Weighted Anderson clusters for the spin-1 Heisenberg J₁–J₃ chain

Each site n ∈ ℤ has a spin Sₙ of length 1 (ħ = 1), and

H = Σₙ [Sₙ·Sₙ₊₁ + Sₙ·Sₙ₊₃].

Bound the ground-state energy per site, e, by sharing each coupling among its copies in a finite cluster, equally and then optimally.

Gaps and percentage ranges come from the printed, rounded bounds, and the ranges are rounded outwards (lower ends down, upper ends up).

If the translates of K add up to H, then e is at least K's lowest level. All bounds are verified and rounded outwards. On S₁…S₄, equal shares give

K = (1/3) (S₁·S₂ + S₂·S₃ + S₃·S₄) + S₁·S₄.

For total spin 0, with S₁ + S₂ of length 0, 1 or 2, the matrix is [[−4/3, 8√3/9, 0], [8√3/9, −4/3, 2√15/9], [0, 2√15/9, −4/3]]. The sectors of K begin at −(4 + 2√7)/3 ≈ −3.0972 for total spin 0 (3 multiplets), −2.704 for 1 (6), −1.898 for 2 (6), −0.412 for 3 (3) and 2 for 4 (1). So e ≥ −3.098.

The lowest multiplet has ⟨S₁·S₂⟩ = −1.14, ⟨S₂·S₃⟩ = −1.75 and ⟨S₃·S₄⟩ = −1.14. To first order, moving part of a positive coupling to a copy with a higher mean raises the level. Optimizing and rounding gives

K = 0.5 S₁·S₂ + 0.5 S₃·S₄ + S₁·S₄.

For total spin 0, with S₁ + S₂ of length 0, 1 or 2, the matrix is [[−2, 2√3/3, 0], [2√3/3, −3/2, √15/6], [0, √15/6, −1/2]]. The sectors of K begin at −3 for total spin 0, −2.810 for 1, −2.249 for 2, −0.618 for 3 and 2 for 4. So e ≥ −3.

Matrix-product states of bond dimension χ give e ≤ −2.177 (χ = 2), −2.287 (χ = 4), −2.350 (χ = 8), −2.362 (χ = 16), −2.367 (χ = 32) and −2.368 (χ = 48). The table has each cluster's lower bound with equal shares, that level's total spin, and the bound with optimized shares. A gap is the distance to −2.368 as a fraction of |e| ≈ 2.368.

cluster | states | equal shares | total spin | gap | optimized | gap | time
S₁…S₄ | 81 | −3.098 | 0 | 31% | −3 | 27% | 0.01 s
S₁…S₅ | 243 | −2.732 | 1 | 15% | −2.730 | 15% | 0.02 s
S₁…S₆ | 729 | −2.749 | 0 | 16% | −2.730 | 15% | 0.2 s
S₁…S₇ | 2187 | −2.576 | 1 | 8.8% | −2.50001 | 5.6% | 0.6 s
S₁…S₈ | 6561 | −2.583 | 0 | 9.1% | −2.50001 | 5.6% | 2 s
S₁…S₉ | 19683 | −2.509 | 1 | 6.0% | −2.468 | 4.2% | 4 s

So −2.468 ≤ e ≤ −2.368. The lower bound comes from the row S₁…S₉, whose shares are listed below. Optimized, S₁…S₇ already beats the −2.509 of nine spins with equal shares. On S₁…S₇ optimizing gains 0.07599. With the rest kept equal, reweighting Sₙ·Sₙ₊₁ alone recovers 23% of the unrounded gain; Sₙ·Sₙ₊₃ alone, 7% (separate gains need not add up).

On S₁…S₉, the rounded shares below, listed from left to right, prove e ≥ −2.468. At the optimum, some state of the lowest level gives all copies of a term one mean. The means are uncertified.

term | copies' means at equal shares | new shares | common mean at the optimum | trial state
Sₙ·Sₙ₊₁ | −1.34, −1.27, −1.17, −1.11, −1.11, −1.17, −1.27, −1.34 | 0.02, 0.03, 0.16, 0.29, 0.29, 0.16, 0.03, 0.02 | −1.220 | −1.212
Sₙ·Sₙ₊₃ | −1.33, −1.27, −1.26, −1.26, −1.27, −1.33 | 0.16, 0.16, 0.18, 0.18, 0.15, 0.17 | −1.247 | −1.156

The classical energy is −2, so fluctuations deepen it by 18.4 to 23.4%. Linear spin-wave theory gives −2.3529, above [−2.468, −2.368].

With coupling J on Sₙ·Sₙ₊₃, the cluster S₁…S₄ has these rounded best shares. The upper bounds use χ ≤ 16.

J | equal-share bound | shares of Sₙ·Sₙ₊₁ | e ≥ | e ≤
0.25 | −1.878 | 0.31, 0.38, 0.31 | −1.876 | −1.583
0.5 | −2.258 | 0.375, 0.25, 0.375 | −2.25 | −1.818
1.5 | −3.998 | 0.6, −0.2, 0.6 | −3.760 | −2.954
2 | −4.932 | 0.6, −0.2, 0.6 | −4.575 | −3.572